The transverse-field Ising model on a square cupola, at Γ = 4

With Pauli matrices on 12 sites, H = C − Γ Σ Xᵢ and C = Σ J ZᵢZⱼ over 20 bonds:
J = −1 on the path 1–2–…–8, 1–8, 1–9, 2–9, 3–10, 4–10, 5–11, 6–11, 7–12, 8–12, 9–10, 9–12, 10–11, 11–12
Bound the lowest energy E₀.

Bounds are rounded outwards (lower ones down, upper ones up), and the values g(b) are rounded down before they are summed. Errors come from the printed bounds.

C is least, −20, in 2 configurations, such as all up. So −20 − 12×4 = −68 ≤ E₀ ≤ −48, the energy with every X = 1. Give each site half of its bonds' energy, of size at most ½Σ|J|. Xᵢ anticommutes with that, so E₀ ≥ −8×√(4² + 1.5²) − 4×√(4² + 2²) ≥ −52.065.

No off-diagonal element is positive, so E₀ ≥ min Hψ/ψ over configurations, for any ψ > 0 (Barta). Take ψ = r^(C/2) with r = 0.879. If flipping site i raises C by 2bᵢ, then Hψ/ψ = Σ g(bᵢ) with g(b) = −b/2 − 4×0.879ᵇ, which is at least −4.388 at b = 4, −4.217 at 3, −4.091 at 2, −4.016 at 1, −4 at 0, −4.051 at −1, −4.178 at −2, −4.39 at −3, −4.701 at −4. The worst configuration at each value of C:
C | configurations | down spins of the worst | Hψ/ψ
−20 | 2 | {} | 4g(4) + 8g(3) ≥ −51.288
−14 | 16 | {1} | 3g(4) + 5g(3) + g(2) + 2g(1) + g(−3) ≥ −50.762
−12 | 36 | {9} | g(4) + 6g(3) + 2g(2) + 2g(1) + g(−4) ≥ −50.605
−10 | 64 | {1,9} | g(4) + 5g(3) + 2g(2) + g(1) + 2g(−1) + g(−2) ≥ −49.951
−8 | 136 | {1,3} | 2g(4) + 3g(3) + 2g(2) + 2g(1) + g(−1) + 2g(−3) ≥ −50.472
−6 | 272 | {3,9} | g(4) + 4g(3) + g(2) + 2g(1) + g(0) + g(−1) + g(−3) + g(−4) ≥ −50.521
−4 | 448 | {9,11} | 4g(3) + 4g(1) + 2g(0) + 2g(−4) ≥ −50.334
−2 | 640 | {1,3,5} | g(4) + g(3) + 3g(2) + 2g(1) + 2g(−1) + 3g(−3) ≥ −50.182
0 | 752 | {3,8,9} | g(4) + 2g(3) + 2g(1) + 2g(0) + 2g(−1) + 2g(−3) + g(−4) ≥ −50.437
2 | 688 | {3,9,11} | 2g(3) + 4g(1) + g(0) + g(−1) + g(−2) + g(−3) + 2g(−4) ≥ −50.519
4 | 524 | {3,4,9,11} | 2g(3) + 2g(1) + g(0) + 4g(−1) + 3g(−4) ≥ −50.773
6 | 320 | {1,3,4,9,11} | g(3) + 2g(1) + g(0) + 4g(−1) + g(−2) + g(−3) + 2g(−4) ≥ −50.423
8 | 136 | {3,7,9,11} | 4g(1) + 2g(−1) + 2g(−2) + 2g(−3) + 2g(−4) ≥ −50.704
10 | 48 | {3,4,7,9,11} | 2g(1) + 5g(−1) + g(−2) + g(−3) + 3g(−4) ≥ −50.958
12 | 14 | {3,4,7,8,9,11} | 8g(−1) + 4g(−4) ≥ −51.212
So Barta's bound is E₀ ≥ −51.288.

The eigenvector certifies −49.40510 ≤ E₀ ≤ −49.40509. It has mean X ≈ 0.97, and weight ≈ 0.0080 on the 2 minima of C. Optimized Barta and Rayleigh bounds, with sizes counted after symmetry, and errors from that upper end relative to the 1.40509 that it gains below −48:
  log ψ ∝ C (1 parameter): −51.252 (131%) and −49.381 (1.7%)
  a weight per bond (4 parameters): −50.744 (95.3%) and −49.381 (1.7%)
  + ZᵢZⱼ at distance 2 (8 parameters, 0.2 s): −49.739 (24%) and −49.4040 (0.078%)
  + all ZᵢZⱼ (12 parameters, 0.1 s): −49.533 (9.1%) and −49.40493 (0.011%)
  + any function of each bᵢ (15 parameters, 0.1 s): −49.447 (3.0%) and −49.40506 (<0.01%)
Minimizing ⟨H⟩ subject only to ⟨O†O⟩ ≥ 0 needs no enumeration. It gives −49.445 (2.8%; 38 moments) with O spanned by 1 and single Paulis, −49.445 (2.8%; 87 moments) with bond ZZ too and −49.40606 (0.069%; 590 moments, 1 s) with all bond strings.

The two simple lower bounds at other fields, each retuned:
Γ | anticommutation ≥ | r | Barta ≥ | E₀ ≤
0.25 | −20.23 | 0.44 | −20.21 | −20.11
1 | −23.37 | 0.649 | −22.90 | −21.85
3 | −41.26 | 0.8421 | −40.37 | −38.00
10 | −121.69 | 0.9502 | −121.27 | −120.51